Cutting a 16-site piece of the square lattice into fragments: lower bounds in the attractive Hubbard model

The sites, with one orbital each, lie on a square grid:

 1   2   3   4   5
     6   7   8   9
    10  11  12  13  14
                15  16

The 22 nearest-neighbour bonds are 1–2–3–4–5, 6–7–8–9, 10–11–12–13–14, 15–16, 2–6, 3–7, 4–8, 5–9, 6–10, 7–11, 8–12, 9–13, 13–15 and 14–16. The Hamiltonian is H = −t Σ hᵢⱼ + U Σ nᵢ↑nᵢ↓, where hᵢⱼ = Σσ (c†ᵢσ cⱼσ + h.c.) hops along a bond. Here t = 1 and U = −6, so energies are in units of t.

We bound E₀, the lowest energy of this finite lattice model with 14 electrons, using interacting pieces of at most six sites.

Bounds are rounded outwards (lower ones down, upper ones up, after a tiny safety margin that can shift even round values). Gaps and percentages come from the printed numbers.

From above, the best determinant found gives −48.450 and a matrix-product state of bond dimension 200 gives E₀ ≤ −49.845, with a hopping energy of −13.8. For a lower bound, put xᵢ = nᵢ − 1 and qᵢ = xᵢ²/2. Since Σxᵢ = −2, the on-site terms equal −6Σqᵢ + 6, and any multiple μ(Σxᵢ + 2) can be subtracted. If H is cut into pieces, E₀ is at least the sum of their lowest eigenvalues, each taken over all electron numbers N and spins S (Anderson's bound).

Start with the bonds. Each term is shared equally among those of the 22 pieces that contain it. Here μ = −1.2, which leaves a constant of 8.4. Like pieces share a row.

piece | how many | N, S | energy ≥
−h₁₂ − 6q₁ − 2q₂ + 1.2x₁ + 0.4x₂ | 1 | 0, 0 | −5.601
−h₂₃ − 2(q₂ + q₃) + 0.4(x₂ + x₃) | 4 | 2, 0 | −3.237
−h₃₇ − 2q₃ − 1.5q₇ + 0.4x₃ + 0.3x₇ | 8 | 2, 0 | −3.064
−h₄₅ − 2q₄ − 3q₅ + 0.4x₄ + 0.6x₅ | 4 | 2, 0 | −3.636
−h₇₈ − 1.5(q₇ + q₈) + 0.3(x₇ + x₈) | 1 | 2, 0 | −2.887
−h₁₃,₁₄ − 1.5q₁₃ − 3q₁₄ + 0.3x₁₃ + 0.6x₁₄ | 2 | 2, 0 | −3.475
−h₁₄,₁₆ − 3(q₁₄ + q₁₆) + 0.6(x₁₄ + x₁₆) | 2 | 0, 0 | −4.201

So E₀ ≥ 8.4 − 5.601 − 4×3.237 − 8×3.064 − 4×3.636 − 2.887 − 2×3.475 − 2×4.201 = −67.444. The pieces' ground states disagree: ⟨q₂⟩ is 0.362 in {2, 3} but 0.500 in {1, 2} (the symmetry-averaged trial state has 0.428). Moving a little of a term to the piece where it contributes the higher energy raises the sum.

The next table tunes the shares, then adds a free-electron piece that spans the whole graph (its minimum is −Σ|one-electron levels|), and then lets overlapping pieces trade terms Sᵢ·Sⱼ, xᵢxⱼ and longer hops that cancel in the sum. Each entry has its own tuned μ. A piece that lies inside a larger one is dropped. A linking piece is a bond that those rings miss, with its neighbours if that makes at most six.

pieces | how many | sites in each | equal | tuned | free piece | trades | gap/hopping energy | seconds
bonds | 22 | 2 | −67.09 | −66.21 | −59.01 | −59.01 | 66% | 4.1
stars (a site and its neighbours) | 15 | 3–5 | −55.97 | −53.00 | −53.00 | −52.88 | 22% | 4.8
connected triples | 44 | 3 | −59.09 | −57.07 | −55.88 | −55.66 | 42% | 17
squares with linking pieces | 8 | 4 | −53.83 | −53.25 | −53.25 | −53.18 | 24% | 2.5
fused squares (joined in pairs where they share a bond) with linking pieces | 9 | 4–6 | −52.68 | −51.57 | −51.57 | −51.47 | 12% | 50

For the fused squares with linking pieces, the three steps remove 39%, 0% and 4% of the equal shares' gap.

Here is a whole certificate on the fused squares with linking pieces, with the shares from the column “tuned” rounded. Here μ = −0.16, which leaves a constant of 6.32. A piece's slack is its mean in the trial state less its bound.

piece | copies | N, S | energy ≥ | slack
−h₁₂ − 0.41h₂₃ − 0.44h₂₆ − 6q₁ − 4.6q₂ + 0.07q₃ − 0.4q₆ + 0.16x₁ + 0.11x₂ − 0.01(x₃ + x₆) | 1 | 2, 0 | −6.399 | 0.096
−0.48h₂₃ − 0.14h₂₆ − 0.46h₃₄ − 0.71h₃₇ − 0.16h₄₈ − 0.22h₆₇ − 0.28h₇₈ − 0.71q₂ − 5q₃ − 0.68q₄ − 0.32q₆ − 2.46q₇ − 0.52q₈ + 0.03(x₂ + x₈) + 0.08x₃ + 0.06x₄ + 0.04(x₆ + x₇) | 1 | 4, 0 | −5.909 | 0.271
−0.11(h₂₃ + h₃₇) − 0.42h₂₆ − 0.48h₆₇ − 0.58h₆,₁₀ − 0.13h₇,₁₁ − 0.25h₁₀,₁₁ − 0.69q₂ − 0.03q₃ − 4.47q₆ − 0.9q₇ − 2.45q₁₀ − 0.19q₁₁ + 0.02(x₂ + x₇) + 0.03(x₃ + x₁₁) + 0.06x₆ + 0.07x₁₀ | 1 | 4, 0 | −5.261 | 0.141
−0.53h₃₄ − 0.17h₃₇ − 0.72(h₄₅ + h₄₈) − 0.31h₅₉ − 0.25h₇₈ − 0.21h₈₉ − 1.02q₃ − 5.23q₄ − 3.11q₅ − 0.14q₇ − 2.33q₈ − 0.09q₉ + 0.06x₃ + 0.07x₄ + 0.08x₅ + 0.04x₇ + 0.03x₈ + 0.05x₉ | 1 | 6, 0 | −7.218 | 0.199
−0.01(h₃₄ + h₃₇ + h₄₈ + h₇,₁₁ + h₈,₁₂) − 0.02h₇₈ − 0.02(q₃ + q₁₁) − 0.01q₄ − 0.11q₇ − 0.12q₈ | 1 | 6, 0 | −0.176 | 0.017
−0.28h₄₅ − 0.11h₄₈ − 0.69h₅₉ − 0.53h₈₉ − 0.13h₈,₁₂ − 0.67h₉,₁₃ − 0.25h₁₂,₁₃ − 0.08q₄ − 2.89q₅ − 0.65q₈ − 5.3q₉ − 0.12q₁₂ − 1.78q₁₃ + 0.03(x₄ + x₁₂) + 0.08x₅ + 0.02(x₈ + x₁₃) + 0.06x₉ | 1 | 6, 0 | −6.602 | 0.214
−0.3h₆₇ − 0.42h₆,₁₀ − 0.23h₇₈ − 0.74h₇,₁₁ − 0.09h₈,₁₂ − 0.75h₁₀,₁₁ − 0.47h₁₁,₁₂ − 0.81q₆ − 2.48q₇ + 0.08q₈ − 3.55q₁₀ − 5.04q₁₁ − 0.36q₁₂ + 0.07(x₆ + x₁₁) + 0.02x₇ + 0.04x₈ + 0.09x₁₀ + 0.06x₁₂ | 1 | 4, 0 | −7.392 | 0.202
−0.22h₇₈ − 0.12h₇,₁₁ − 0.26h₈₉ − 0.77h₈,₁₂ − 0.33h₉,₁₃ − 0.53h₁₁,₁₂ − 0.75h₁₂,₁₃ + 0.09q₇ − 2.46q₈ − 0.61q₉ − 0.75q₁₁ − 5.52q₁₂ − 2.13q₁₃ + 0.04(x₇ + x₈ + x₁₃) + 0.05x₉ + 0.06x₁₁ + 0.07x₁₂ | 1 | 6, 0 | −7.031 | 0.346
−(h₁₃,₁₄ + h₁₃,₁₅ + h₁₄,₁₆ + h₁₅,₁₆) − 2.09q₁₃ − 6(q₁₄ + q₁₅ + q₁₆) + 0.1x₁₃ + 0.16(x₁₄ + x₁₅ + x₁₆) | 1 | 4, 0 | −11.923 | 0.260

So E₀ ≥ 6.32 − 6.399 − 5.909 − 5.261 − 7.218 − 0.176 − 6.602 − 7.392 − 7.031 − 11.923 = −51.591. The slacks add up to 1.746, which is this certificate's gap, and 20% of that lies in the piece on {7, 8, 9, 11, 12, 13}. The best entry in the table of all the cuts gives −51.47 ≤ E₀ ≤ −49.845.